Effective mass along ∇z from the ground state's density, in a hexagonal lattice with space group P6₃/mmc

In the infinite continuum, H = −∇² + (∇²√ρ)/√ρ has ground state √ρ, where

ρ = 1 + 0.5 C₁ + 0.15 C₂
C₁ = [sin x − sin y − sin(x − y)] sin z
C₂ = cos(2x − y) + cos(x − 2y) + cos(x + y)

The coordinates are the phases of the reciprocal basis vectors, in which ∇² = ∂x² + ∂x∂y + ∂y² + 0.5∂z². For small k along ∇z the lowest band is φ|k|². Bound φ = m/m*, which is also a mean-field condensate's superfluid fraction at this density.

Bounds are rounded outwards (lower ones down, upper ones up). Percentages come from the printed numbers.

For periodic u, the state √ρ exp(iκ(z + u)) has energy κ²J, where J = ⟨ρ|∇(z + u)|²⟩ is a mean over the cell. The best u is exact to order κ², so φ = min J/0.5. Subdividing the cell proves 0.14 ≤ ρ ≤ 2.75, so φ ≥ 0.14. By Cauchy–Schwarz, any conserved current also gives a lower bound. A uniform one gives φ ≥ 1/⟨1/ρ⟩ ≥ 0.75, and straight streamlines (Leggett) the mean of each line's harmonic mean, φ ≥ 0.78. At fixed z, ρ averages to 1, so no u(z) improves on φ ≤ 1.

Any u has a residual r = ∇·ρ∇(z + u), and correcting it would lower J by exactly ⟨r (−∇·ρ∇)⁻¹ r⟩. Replacing ρ there by its extremes puts the minimum between J − R/0.14 and J − R/2.75, where R = ⟨r (−∇²)⁻¹ r⟩. These seven waves are needed, with −∇²f = tf:

wave | t | mean square
f₁ = [sin x − sin y − sin(x − y)] cos z | 1.5 | 3/4
f₂ = sin 2z | 2 | 1/2
f₃ = [cos x + cos y + cos(x − y)] sin 2z | 3 | 3/4
f₄ = [sin 2x − sin 2y − sin(2x − 2y)] cos z | 4.5 | 3/4
f₅ = [cos(2x − y) + cos(x − 2y) + cos(x + y)] sin 2z | 5 | 3/4
f₆ = [cos 2x + cos 2y + cos(2x − 2y)] sin 2z | 6 | 3/4
f₇ = [sin(3x − 2y) − sin(3x − y) + sin(2x − 3y) − sin(2x + y) − sin(x − 3y) + sin(x + 2y)] cos z | 7.5 | 3/2

∇z·∇C₁ = 0.5 f₁ and ∇z·∇C₂ = 0. So u = 0 has r = 0.25 f₁ and R = 0.25²×(3/4)/1.5 ≈ 0.03125, giving 0.553 ≤ φ ≤ 0.978, which gains nothing from below. Next vary u in f₁.

−∇·(C₁∇f₁) = (3/4) f₂ − (3/4) f₃ + (5/4) f₅ − (3/4) f₆
−∇·(C₂∇f₁) = −(3/2) f₄ − (3/2) f₇

With coefficient c₁, J = 0.5 − 0.375 c₁ + 1.125 c₁². Near its minimum, u = 0.17 f₁ has J ≈ 0.4688 and
r = −0.005 f₁ − 0.06375 f₂ + 0.06375 f₃ + 0.03825 f₄ − 0.10625 f₅ + 0.06375 f₆ + 0.03825 f₇.
Then R ≈ 0.00478 (its largest parts being 35% from f₅, 21% from f₃ and 21% from f₂), so 0.869 ≤ φ ≤ 0.935. The best u has the symmetry of ∇z·∇ρ, and all such waves up to a cutoff give:

symmetrized waves in u | J/0.5 ≤ | φ ≥ | φ ≤ | width/(1 − φ) | time
1 with t ≤ 1.5 | 0.938 | 0.872 | 0.935 | 86% | 5 ms
3 with t ≤ 3 | 0.934 | 0.894 | 0.932 | 52% | 0.9 ms
7 with t ≤ 6 | 0.9283 | 0.9206 | 0.9279 | 10% | 1 ms
16 with t ≤ 11.5 | 0.9272 | 0.9253 | 0.9271 | 2.5% | 0.8 ms
37 with t ≤ 21 | 0.92681 | 0.92658 | 0.92680 | 0.30% | 7 ms
82 with t ≤ 38 | 0.926758 | 0.926736 | 0.926757 | 0.029% | 11 ms
182 with t ≤ 67 | 0.92675265 | 0.92675160 | 0.92675260 | 0.0014% | 11 ms

So 1.0790366 ≤ m*/m ≤ 1.0790378. Second order in ρ − 1 gives 1 − 0.03125/0.5, which is provably too high, by about 15% of 1 − φ. Along ∇x, φ lies in [0.9248, 0.9249], so that direction is heavier.

Changing the modulation gives:

ρ | second order | certified φ
1 + 0.25 C₁ + 0.075 C₂ | 0.9844 | [0.9838, 0.9839]
1 − 0.25 C₁ − 0.075 C₂ | 0.9844 | [0.9835, 0.9836]
1 + 0.15 C₂ | 1 | 1